Partition function of an Ising spin glass on an antiprism over a 4-gon

Spins σ = ±1 on sites a to h have H = −ΣJσσ′ over 16 bonds.
J = 1: ab, ac, ag, ah, bc, bd, bh, ce, de, df, ef, eg, fg, fh
J = −1: cd, gh
Bound ln Z at kT = 2.

Bounds are rounded outwards (lower ones down, upper ones up), and the gaps between them come from the printed numbers.

As a trial state, keep only the tree ab, ac, bd, bh, df, ef, eg. Correlations multiply along it, with t = tanh(1/2) = 0.4621, so the other bonds' J⟨σσ⟩ are: ag via bdfe, t⁵; ah via b, t²; bc via a, t²; cd via ab, −t³; ce via abdf, t⁵; de via f, t²; fg via e, t²; fh via db, t³; gh via efdb, −t⁵. Gibbs–Bogoliubov adds (4t² + t⁵)/T to 8 ln 2 + 7 ln cosh(1/2), so ln Z ≥ 6.823. Retuning the tree's correlations gives 7.311, with ef moving most, to 0.91.

If a random tree contains each bond with probability ρ, then H is the mean of tree models with couplings J/ρ, and convexity bounds ln Z from above. With the three trees
ac, ah, bc, cd, ef, fh, gh
ag, ah, bc, bh, de, eg, fg
ab, bd, cd, ce, df, fg, fh
equally likely, ln Z ≤ 8 ln 2 + (11/3) ln cosh(3/2) + (10/3) ln cosh(3/4) ≤ 9.543. Over all 3,528 spanning trees, ρ is the effective resistance: 71/168 on ab, ah, bc, cd, de, ef, fg, gh; 19/42 on ac, ag, bd, bh, ce, df, eg, fh. That gives 9.373.

Any n sites can hold Σρ ≤ n − 1, and within that limit the best ρ evens out |J|/ρ. The densest part is the whole graph, with Σ|J| = 16 for seven tree bonds. So ln Z ≤ 8 ln 2 + 7 ln cosh(8/7) ≤ 9.372, whatever the signs.

Splitting Z by the relative signs of some spins merges them into one, which feels the sum of their fields. Each line bounds one branch's ln Z with its own best ρ, after any constant ΣJσσ′/T among the merged spins.
c = d: field a + 2b + 2e + f; −1/2 + 7 ln 2 + 6 ln cosh(5/4) ≤ 8.1665
c = −d: field a − f; 1/2 + 7 ln 2 + 6 ln cosh(11/12) ≤ 7.5831
c = d = g: field 2a + 2b + 3e + 2f − h; −1/2 + 6 ln 2 + 5 ln cosh(3/2) ≤ 7.9361
c = d = −g: field 2b + e + h; −1/2 + 6 ln 2 + 3 ln cosh(1) + 2 ln cosh(3/4) ≤ 5.4768
c = −d = g: field 2a + e − h; 1/2 + 6 ln 2 + 3 ln cosh(1) + 2 ln cosh(3/4) ≤ 6.4768
c = −d = −g: field −e − 2f + h; 1/2 + 6 ln 2 + 3 ln cosh(1) + 2 ln cosh(3/4) ≤ 6.4768
c = d = g = h: field 3a + 3b + 3e + 3f; −1 + 5 ln 2 + 4 ln cosh(7/4) ≤ 6.8122
c = d = g = −h: field a + b + 3e + f; 5 ln 2 + ln cosh(3/2) + ln cosh(1) + 2 ln cosh(3/4) ≤ 5.2715
c = d = −g = h: field a + 3b + e + f; 5 ln 2 + ln cosh(3/2) + ln cosh(1) + 2 ln cosh(3/4) ≤ 5.2715
c = d = −g = −h: field −a + b + e − f; −1 + 5 ln 2 + 4 ln cosh(3/4) ≤ 3.4989
c = −d = g = h: field 3a + b + e + f; 5 ln 2 + ln cosh(3/2) + ln cosh(1) + 2 ln cosh(3/4) ≤ 5.2715
c = −d = g = −h: field a − b + e − f; 1 + 5 ln 2 + 4 ln cosh(3/4) ≤ 5.4989
c = −d = −g = h: field a + b − e − f; 1 + 5 ln 2 + 4 ln cosh(3/4) ≤ 5.4989
c = −d = −g = −h: field −a − b − e − 3f; 5 ln 2 + ln cosh(3/2) + ln cosh(1) + 2 ln cosh(3/4) ≤ 5.2715
The table sums Z over these branches and those of further splits, giving each its own retuned tree for the lower bound. The spins are picked greedily for the upper bound, in an untimed search. Gaps are relative to ln Z − 8 ln 2, which by enumeration is 2.042.
spins merged | ln Z ≥ | ln Z ≤ | gap | time
cd | 7.432 | 8.610 | 58% | 0.08 s
cdg | 7.503 | 8.375 | 43% | 0.1 s
cdgh | 7.539 | 7.701 | 7.9% | 0.2 s
cdgha | 7.562 | 7.642 | 3.9% | 0.3 s

Of eight rings of 3 bonds, agh, bcd, cde and fgh are frustrated; of ten rings of 4 bonds, abdc, abhg, cdfe and efhg are frustrated. Enumeration gives the levels −12 (×2), −8 (×10), −4 (×70), 0 (×92), … and ln Z = 7.587. Bethe's choice ρ = 1 gives 7.467, which the bounds already show to be too low. At other temperatures, without branching, ln Z is bounded as follows.
T | tree ≥ | exact | reweighted ≤
8 | 5.60 | 5.67 | 5.83
4 | 5.85 | 6.05 | 6.64
1 | 12.76 | 12.79 | 16.77
1/2 | 24.69 | 24.69 | 32.70